Quantum bond vibrations in a C₁₄H₁₂ skeleton with one five-membered ring and one seven-membered ring

In a Su–Schrieffer–Heeger model without Coulomb terms, 14 π electrons in all, each of spin ½, move on 14 carbon atoms, bonded along 1–2–3–4–5–6–7–8–9–10–11–12–13–7, 5–14–8. The one-electron matrix h has −t on each of the 15 bonds, and each t is the coordinate of its own untruncated oscillator, with the potential (t − 1)²/κ and the quantum ω. In units of an unstrained bond's hopping, κ = 1 and ω = 0.1. Enclose the ground energy E, counted from the free oscillators' zero-point energy.

Bounds are rounded outwards (lower ones down, upper ones up), and both terms of a bond's energy are rounded so as to lower it. The tables' gaps come from the printed numbers.

At t = 1, det(x + h) = (x⁴ + x³ − 3x² − x + 1)(x¹⁰ − x⁹ − 11x⁸ + 9x⁷ + 42x⁶ − 27x⁵ − 65x⁴ + 29x³ + 35x² − 6x − 4). The occupied Hückel levels are −2.369, −1.840, −1.559, −1.356, −1.118, −0.477, −0.438, which before rounding give −18.313. A Lewis structure that doubles 1–2, 3–4, 5–6, 7–13, 8–14, 9–10, 11–12, at t = 2, gives E ≤ −7·3 = −21.

At any geometry the electrons' energy is at least −tr|X|, with X = h − μ, and tr|X| ≤ tr(A + XA⁻¹X)/2 for every matrix A > 0. That is quadratic in the t's, so H lies above a set of softened harmonic oscillators. For μ = 0 and a diagonal A, each atom adds −A/2. A bond gains −ct², with c the mean of 1/A on its two atoms, and its ground energy is −c/(1 − κc) + (ω/2)(√(1 − κc) − 1).
A = 2.5, as in McClelland's bound, gives E ≥ −14·1.25 − 15(0.6667 + 0.0113) = −27.67. Better, take A = 1.9 on the one atom with one bond, 2.4 on the ten atoms with two bonds and 2.8 on the three atoms with three bonds:
one bond of type 1–2: c = 215/456, 1 − κc = 241/456, energy −0.8922 − 0.0137
six bonds of type 2–2: c = 5/12, 1 − κc = 7/12, energy −0.7143 − 0.0119
seven bonds of type 2–3: c = 65/168, 1 − κc = 103/168, energy −0.6311 − 0.0109
one bond of type 3–3: c = 5/14, 1 − κc = 9/14, energy −0.5556 − 0.01
So E ≥ −(1·1.9 + 10·2.4 + 3·2.8)/2 − 1·0.9059 − 6·0.7262 − 7·0.642 − 1·0.5656 = −27.4727.

From above, relaxing the bonds to t = 1 + κp, with p the bond order, moves the levels to −3.71, −2.97, −2.57, −2.27, −1.77, −0.94, −0.84, at an elastic cost of 5.936. From the unrounded levels, that determinant gives E ≤ −24.181, and mixing in states with one phonon and one electron–hole pair gives E ≤ −24.243 (40 ms). The unrounded levels' HOMO–LUMO gap goes from 0.757 to 1.442. The tables give upper minus lower bound relative to the upper bound's gain over Hückel, here 5.930. The choice A = |X|, with μ at the Fermi level, makes the inequality exact at one geometry. At the relaxed one its diagonal is 1.80, 2.28, 2.12, 2.13, 2.44, 1.99, 2.41, 2.41, 2.06, 2.16, 2.09, 2.16, 2.06, 1.99. The first two rows are worked above, and each later bound is a separate certificate with a full matrix A.
A | E ≥ | gap
a number | −27.67 | 58%
by number of bonds | −27.4727 | 54%
|X| with every t ≈ 1.61 | −30.500 | 106%
|X| at the relaxed geometry | −24.484 | 4.1%
optimized (50 ms) | −24.474 | 3.9%

At the relaxed geometry the comparison potential touches the true one and is convex, so for classical nuclei that geometry is the global minimum (to 10⁻⁶ in energy). The optimized A leaves frequencies of 0.41, 0.46, 0.47, 0.51, 0.54, 0.57, 0.59, 0.61, 0.67, 0.67, 0.74, 0.74, 0.76, 0.78, 0.80 times ω. Against the determinant it loses 0.293, 2.6% of that in the potential's minimum and 97.4% in zero-point energy, while the phonon admixture gains 0.062. Uncertified:
bonds | Hückel p | relaxed t | mean t in the lower bound
1–2 | 0.87 | 1.93 | 1.92
2–3 | 0.48 | 1.35 | 1.36
3–4 | 0.79 | 1.88 | 1.86
4–5 | 0.45 | 1.36 | 1.37
5–6, 5–14 | 0.58 | 1.61 | 1.59
6–7, 8–14 | 0.62 | 1.63 | 1.62
7–8 | 0.39 | 1.34 | 1.35
7–13, 8–9 | 0.58 | 1.59 | 1.57
9–10, 12–13 | 0.67 | 1.67 | 1.67
10–11, 11–12 | 0.64 | 1.64 | 1.63

one change | range of relaxed t | E ≥, relaxed A | E ≥, optimized A | E ≤ | gap
ω = 0.03 | as above | −24.272 | −24.271 | −24.200 | 1.2%
ω = 0.3 | as above | −25.088 | −25.020 | −24.351 | 11%
ω = 0.5 | as above | −25.693 | −25.531 | −24.443 | 18%
ω = 1 | as above | −27.204 | −26.710 | −24.628 | 33%
κ = 0.1 | 1.04 to 1.09 | −18.932 | −18.932 | −18.902 | 5.1%
κ = 0.2 | 1.08 to 1.18 | −19.550 | −19.549 | −19.492 | 4.8%
κ = 0.3 | 1.11 to 1.27 | −20.167 | −20.166 | −20.083 | 4.7%
κ = 1.2 | 1.40 to 2.13 | −25.725 | −25.708 | −25.439 | 3.8%
κ = 1.5 | 1.46 to 2.43 | unstable | −27.569 | −27.239 | 3.7%